Sturmian bounds for H₁₅¹⁴⁺ as a centred heptagonal antiprism

Nucleus 1 (charge 1) is at (0,0,0); nuclei 2–8 (charge 1) are at height z = 2.4, 2.3 from the z axis, at azimuths 0°, 360/7°, …, 2160/7°; nuclei 9–15 (charge 1) are at height z = −2.4, 2.3 from the z axis, at azimuths 180/7°, 540/7°, …, 2340/7°. They are held fixed. An electron in ℝ³, at distances r₁, …, r₁₅ from them, has H = −½Δ − 1/r₁ − … − 1/r₁₅ in atomic units. We enclose its ground energy E.

Bounds are rounded outwards (lower ones down, upper ones up), and the ratios Mv/v up for E's lower bound and down for its upper one. Gaps and percentages of −E come from the printed bounds.

The point group D₇d makes the sites within {2–15} equivalent. The table gives the distances Rᵢⱼ, the potential of the other charges Zⱼ, and ⟨H⟩ (rounded up) in each nucleus's own 1s orbital. Distances, overlaps and matrices are shown rounded, but used unrounded.
site | to 1 | to 2–15 | Σ Zⱼ/Rᵢⱼ | 1s energy
1 | – | 3.32 (×14) | 4.21 | −4.68
2 | 3.32 | 1.996 (×2), 3.60 (×2), 4.48 (×2), 4.91 (×2), 5.59 (×2), 6.34 (×2), 6.65 | 3.54 | −3.97
Site 1 gives E ≤ −4.68, and merging all 15 units of charge gives E ≥ −112.5.

In the inner product of −½Δ + k²/2, k/rᵢ = Σₙ Pᵢₙ/n, where Pᵢₙ projects on the n² Sturmians of shell n about site i (hydrogen orbitals, all with exponent k). So H ≥ −k²/2 exactly when K = Σ ZᵢPᵢₙ/n is at most k (Birman–Schwinger). Past shell N, replacing 1/n by 1/(N+1) raises K and gives a lower bound on E, while replacing it by 0 gives an upper bound. As Σₙ Pᵢₙ = 1, either leaves a finite matrix.

For N = 1, K ≤ 7.5 + ½Σ ZᵢPᵢ₁, and that sum's nonzero eigenvalues are those of Mᵢⱼ = S(Rᵢⱼ)Zⱼ, with the overlap S(R) = (1+kR)e^(−kR). For a positive v, the top one lies between the least and greatest (Mv)ᵢ/vᵢ (Collatz–Wielandt). At k = 8.1, S(1.996) = 1.6×10⁻⁶ and the rest are under 0.0005. With v = 1 the greatest ratio is 1.001. So K ≤ 7.5 + 1.001/2 ≤ 8.1, and E ≥ −32.805.
For the upper bound, K ≥ Σ ZᵢPᵢ₁. At k = 1.5, S(1.996) = 0.200, S(3.32) = 0.041, S(3.60) = 0.029, S(4.48) = 0.0093, S(4.91) = 0.0053, S(5.59) = 0.0021, S(6.34) = 0.00078 and S(6.65) = 0.00051. Here are M, with its columns summed over equivalent sites, and a v:
M | 1 | 2–15 | v | Mv/v
1 | 1 | 0.573 | 1 | 1.572
2 | 0.041 | 1.494 | 1 | 1.534
So K reaches 1.534 ≥ 1.5, and E ≤ −1.125.

More shells, with k tuned, give these bounds in interval arithmetic. Only functions invariant under D₇d are needed, as the ground state is positive.
N | functions | tail 15/(N+1) | lower | upper | gap/(−E) | time
1 | 2 | 15/2 | −32.1 | −1.1 | 653% | 20 ms
2 | 6 | 5 | −16.1 | −1.6 | 306% | 20 ms
3 | 14 | 15/4 | −10.2 | −2.2 | 169% | 20 ms
4 | 26 | 3 | −7.31 | −2.85 | 94% | 20 ms
6 | 68 | 15/7 | −5.15 | −3.94 | 26% | 20 ms
8 | 140 | 5/3 | −4.80 | −4.63 | 3.6% | 50 ms
12 | 412 | 15/13 | −4.753 | −4.734 | 0.40% | 0.2 s
16 | 910 | 15/17 | −4.7486 | −4.7421 | 0.14% | 1.1 s
20 | 1704 | 5/7 | −4.7473 | −4.7440 | 0.070% | 4.4 s
From N = 12 to 20 the gap falls like N^−3.4. The upper bound passes site 1's −4.68 by N = 12. An uncertified Ritz calculation in 450 Gaussians gives −4.7455.

A cut only misprices the weight beyond it. Here, uncertified, are the N = 20 trial state's weights ⟨Pᵢₙ⟩ in percent, the Gaussians' ⟨1/rᵢ⟩ = −∂E/∂Zᵢ, and the same derivative of the N = 2 lower bound.
site | n=1 | 2 | 3 | 4 | 5 | 6 | 7 | 8 | n>8 | ⟨1/rᵢ⟩ | at N=2
1 | 27.1 | 30.5 | 19.8 | 11.8 | 6.7 | 2.9 | 0.8 | 0.1 | 0.3 | 0.917 | 1.89
2 | 0.5 | 1.6 | 4.3 | 9.8 | 17.7 | 24.0 | 21.6 | 11.8 | 8.7 | 0.308 | 2.16
So ⟨−½Δ⟩ ≈ −4.745 + 0.917 + 14×0.308 ≈ 0.48. Cutting only some sites from 12 shells to 2 drops the lower bound from −4.753 to −16.06 for {2–15} (238% of −E) and −4.825 for {1} (1.5%).

Changing the charge of {2–15}, at N = 12:
charge | E
0.25 | [−1.5545, −1.5469]
0.5 | [−2.6133, −2.6035]
0.75 | [−3.679, −3.666]
1 | [−4.753, −4.734]
1.25 | [−5.847, −5.804]
1.5 | [−7.00, −6.86]
E is concave in it, with slope −14⟨1/r₂⟩. So the chords from 1 to 0.5 and 1.25 prove 0.30 ≤ ⟨1/r₂⟩ ≤ 0.318.